Stark shift of acryloyl bromide at 2 kV/cm

Treat acryloyl bromide (SMILES C=CC(=O)Br), with the dihedral O–C–C–C near 0°, as a rigid rotor with principal axes a, b and c, ignoring nuclear spin and any torsion or inversion (whose tunnelling can average away a component of a real dipole). Its calculated dipole (B3LYP/def2-SVPD) is 2.45 D along the a axis and 2.22 D along the b axis. With no angular momentum about the field, a state is a function of the field's direction n = (x, y, z) in the frame (a, b, c). In GHz, with its rounded rotational constants, a coupling of 0.5034 per D·kV/cm and L = −i n×∇ on the unit sphere,

H = 8.59 L_x² + 1.7 L_y² + 1.42 L_z² − 2.47x − 2.24y.

Bound its lowest eigenvalue E, and how well 2 kV/cm orients the dipole. All claims are about this model, not about experiment.

Bounds, including derived ones and any figure marked "at least", are rounded outwards (lower ones down, upper ones up), and the field term's minimum is rounded down. Gaps and percentages come from the printed bounds.

The field term alone gives E ≥ −3.33445. To use the kinetic energy, take Barta's bound E ≥ min Hψ/ψ with ψ = exp(k·n). The linear part of this local energy is (3.12k_x − 2.47)x + (10.01k_y − 2.24)y, when k_z = 0, and the rest is −8.59(n×k)_x² − 1.7(n×k)_y² − 1.42(n×k)_z². Cancelling the linear part, with k ≈ (0.792, 0.224, 0), proves E ≥ −1.496. The better choice k = (0.55, 0.19, 0) has

Hψ/ψ ≈ −0.754x − 0.3381y − 0.0513x² + 0.2968xy − 0.4296y² − 0.8243z².

Add 0.825(x² + y² + z² − 1), which is zero, and complete the squares:

0.7737(x + 0.1918y − 0.4872)² + 0.367(y − 0.2636)² + 0.000651z² − 1.0342.

Done in exact fractions, this gives E ≥ −1.035.

From above, k = (0.68, 0.21, 0) has |⟨n⟩| = coth 2|k| − 1/(2|k|) = 0.420661, with |k| = 0.711688, and energy (0.420661/0.711688)(1.56·0.68² + 5.005·0.21² − 2.47·0.68 − 2.24·0.21). Hence E ≤ −0.7139.

For a convergent ladder, keep the spherical harmonics up to J, and within the rest replace the field term by its minimum, about −3.33445. That lowers H and leaves only shell J + 1 coupled; higher shells lie above 1.42(J + 2)(J + 3) − 3.33445. At J = 0 the coupled levels solve E = −2.47²/[3(−0.214 − E)] − 2.24²/[3(6.676 − E)], the rest of shell 1 lies at 6.956, and the bound is the least of all these.

J | lower | Ritz (upper) | gap/|E| | time
0 | −1.7 | 0 | 236% | 5 ms
1 | −0.731 | −0.690 | 5.7% | 5 ms
2 | −0.71950 | −0.71919 | 0.043% | 5 ms
3 | −0.71945289 | −0.71945215 | 0.00010% | 7 ms
4 | −0.71945283 | −0.71945282 | 1.4×10⁻⁶% | 8 ms

So the exponentials miss E by 44% from below and 0.77% from above, and the ladder passes them at J = 1 and J = 2. Second-order perturbation theory, −(2.47²/3.12 + 2.24²/10.01)/3 = −0.8189, is too low by at least 0.099. Harmonic libration about the field, with quanta 3.077 and 5.663, gives half their sum less 3.33445, or 1.0356, too high by at least 1.7. Taken alone, the dipole along a gives [−0.57598, −0.57597] and the dipole along b gives [−0.16541, −0.16540]; their sum is too low by at least 0.021.

E is concave in the field, and its slope against the relative field is −√(2.47² + 2.24²)⟨cos⟩, for the angle between dipole and field. At 1.98 and 2.02 kV/cm it is at least −0.706611 and −0.732378, against at most −0.719452 midway. So (−0.706611 + 0.719452)/0.01 ≤ √(2.47² + 2.24²)⟨cos⟩ ≤ (−0.719452 + 0.732378)/0.01, and for acryloyl bromide ⟨cos⟩ lies in [0.3851, 0.3877]. The last Ritz state has ⟨n⟩ = (0.406, 0.127, 0), uncertified, for a dipole along (0.741, 0.672, 0). The next eigenvalue of this H, 3.12 above E without a field, lies in [3.324764, 3.324765] by the last row's matrices, which is 4.04421 to 4.04422 above it.

Gaps and ratios use the printed bounds unless stated. Intermediate decimals and uncertified values are each rounded from full precision, but the libration estimate uses the printed ones. The comparisons with E use the table's best bounds, which are tighter than the worked exponentials'.